Three lower bounds compared for a particle on the 4-sphere

(a) A particle on the unit 4-sphere has H = −∇² + V with V = (1/4) cos θ − (1/2) cos²θ (ħ²/2m = 1), where θ is the angle from a pole. E₀ is its lowest energy. Bound E₀ by a solvable potential, by a factorization and by Temple's inequality.
(b) As in (a), with V = (1/4) cos θ − 4 cos²θ.

Bounds are rounded outwards (lower ones down, upper ones up), and energy variances are rounded up. Gaps, percentages and ratios of misses come from the rounded numbers as printed.

(a) The ground state has no node, so work among functions of θ alone. Here ∇²ψ = ψ″ + 3ψ′ cot θ, with weight sin³θ. With c = cos θ ∈ [−1, 1], V = c/4 − c²/2.

Without V, level n is n(n + 3). Since
  V + 3/4 = −c²/2 + c/4 + 3/4 = (c + 1)(3/4 − c/2) ≥ 0
min–max gives E₀ ≥ −3/4.

For real W(θ), integrating ‖ψ′ + Wψ‖² by parts gives H = A†A + U, with A = d/dθ + W and U = V + div W − W², where div W = W′ + 3W cot θ. As A†A ≥ 0, E₀ ≥ inf U, and a number lies under U if the difference can be written with no negative term. With W = (bc + a) sin θ, U = b²c⁴ + 2abc³ + (a² − b² + 5b − 1/2)c² + (−2ab + 4a + 1/4)c − a² − b, and inf U is largest near a = −0.0650 and b = 0.101. For W = (c/10 − 8/125) sin θ,
  div W = c²/2 − 32c/125 − 1/10 and W² = −c⁴/100 + 8c³/625 + 369c²/62500 − 8c/625 + 64/15625
  U = c⁴/100 − 8c³/625 − 369c²/62500 + 17c/2500 − 3253/31250
  U + 107/1000 = (1/100)(c² − 16c/25 − 1/2)² + (c/2500 + 101/250000) ≥ 0
so E₀ ≥ −107/1000 = −0.107.

Let E₁ be the next level in this sector. Without V, level n is n(n + 3). Since
  V + 3/4 = −c²/2 + c/4 + 3/4 = (c + 1)(3/4 − c/2) ≥ 0
min–max gives E₁ ≥ 4 − 3/4 = 13/4. If E₁ ≥ ρ, then (H − E₀)(H − ρ) ≥ 0, so a state of mean energy η < ρ and variance σ² gives Temple's bounds η − σ²/(ρ − η) ≤ E₀ ≤ η.

For ψ = 1 − c/10, Hψ = c³/20 − 21c²/40 − 3c/20. Averaging over the normalized measure, ⟨cⁿ⁺²⟩/⟨cⁿ⟩ = (n + 1)/(n + 5) and odd moments vanish, so ⟨c²⟩ = 1/5, ⟨c⁴⟩ = 3/35 and ⟨c⁶⟩ = 1/21. Then
  ‖ψ‖² = ⟨c²/100 − c/5 + 1⟩ = 1/500 + 1 = 501/500
  (ψ, Hψ) = ⟨−c⁴/200 + 41c³/400 − 51c²/100 − 3c/20⟩ = −3/7000 − 51/500 = −717/7000
  ‖Hψ‖² = ⟨c⁶/400 − 21c⁵/400 + 417c⁴/1600 + 63c³/400 + 9c²/400⟩ = 1/8400 + 1251/56000 + 9/2000 = 647/24000
so η = (−717/7000)/(501/500) = −239/2338 and σ² = (647/24000)/(501/500) − (239/2338)² < 0.0165. Thus E₀ ≥ −239/2338 − 0.0165/(13/4 + 239/2338) > −0.1072.

So −0.1070 ≤ E₀ ≤ −0.1022, a gap of 0.74% of the zero-point energy (0.646). Numerically (uncertified) E₀ ≈ −0.10445. On the same scale the lower bounds −0.7500, −0.1070 and −0.1072 miss it by 100%, 0.39% and 0.43%, and the upper by 0.35%.

(b) With c = cos θ ∈ [−1, 1], V = c/4 − 4c².

Without V, level n is n(n + 3). Since
  V + 17/4 = −4c² + c/4 + 17/4 = (c + 1)(17/4 − 4c) ≥ 0
min–max gives E₀ ≥ −17/4.

With W = (bc + a) sin θ, U = b²c⁴ + 2abc³ + (a² − b² + 5b − 4)c² + (−2ab + 4a + 1/4)c − a² − b, and inf U is largest near a = −0.0910 and b = 0.867. For W = (5c/6 − 1/12) sin θ,
  div W = 25c²/6 − c/3 − 5/6 and W² = −25c⁴/36 + 5c³/36 + 11c²/16 − 5c/36 + 1/144
  U = 25c⁴/36 − 5c³/36 − 25c²/48 + c/18 − 121/144
  U + 19/20 = (25/36)(c² − c/10 − 3/8)² + (c + 1)(1/96 − c/144) + 19/11520 ≥ 0
so E₀ ≥ −19/20 = −0.95.

Without V, level n is n(n + 3). Since
  V + 17/4 = −4c² + c/4 + 17/4 = (c + 1)(17/4 − 4c) ≥ 0
min–max gives E₁ ≥ 4 − 17/4 = −1/4.

For ψ = 1 − c/8 + c²/2, (H + 1)ψ = −2c⁴ + 5c³/8 + 47c²/32 − 3c/8. Averaging over the normalized measure, ⟨cⁿ⁺²⟩/⟨cⁿ⟩ = (n + 1)/(n + 5) and odd moments vanish, so ⟨c²⟩ = 1/5, ⟨c⁴⟩ = 3/35, ⟨c⁶⟩ = 1/21 and ⟨c⁸⟩ = 1/33. Then
  ‖ψ‖² = ⟨c⁴/4 − c³/8 + 65c²/64 − c/4 + 1⟩ = 3/140 + 13/64 + 1 = 2743/2240
  (ψ, (H + 1)ψ) = ⟨−c⁶ + 9c⁵/16 − 43c⁴/32 + 65c³/256 + 97c²/64 − 3c/8⟩ = −1/21 − 129/1120 + 97/320 = 943/6720
  ‖(H + 1)ψ‖² = ⟨4c⁸ − 5c⁷/2 − 351c⁶/64 + 427c⁵/128 + 1729c⁴/1024 − 141c³/128 + 9c²/64⟩ = 4/33 − 117/448 + 741/5120 + 9/320 = 7783/236544
so η = −1 + (943/6720)/(2743/2240) = −7286/8229 and σ² = (7783/236544)/(2743/2240) − (943/8229)² < 0.0138. Thus E₀ ≥ −7286/8229 − 0.0138/(−1/4 + 7286/8229) > −0.9072.

So −0.9072 ≤ E₀ ≤ −0.8854, a gap of 0.65% of the zero-point energy (3.36). Numerically (uncertified) E₀ ≈ −0.88633. On the same scale the lower bounds −4.2500, −0.9500 and −0.9072 miss it by 100%, 1.9% and 0.62%, and the upper by 0.028%. Here Temple's inequality comes 0.06367/0.02087 ≈ 3.1 times closer than the factorization.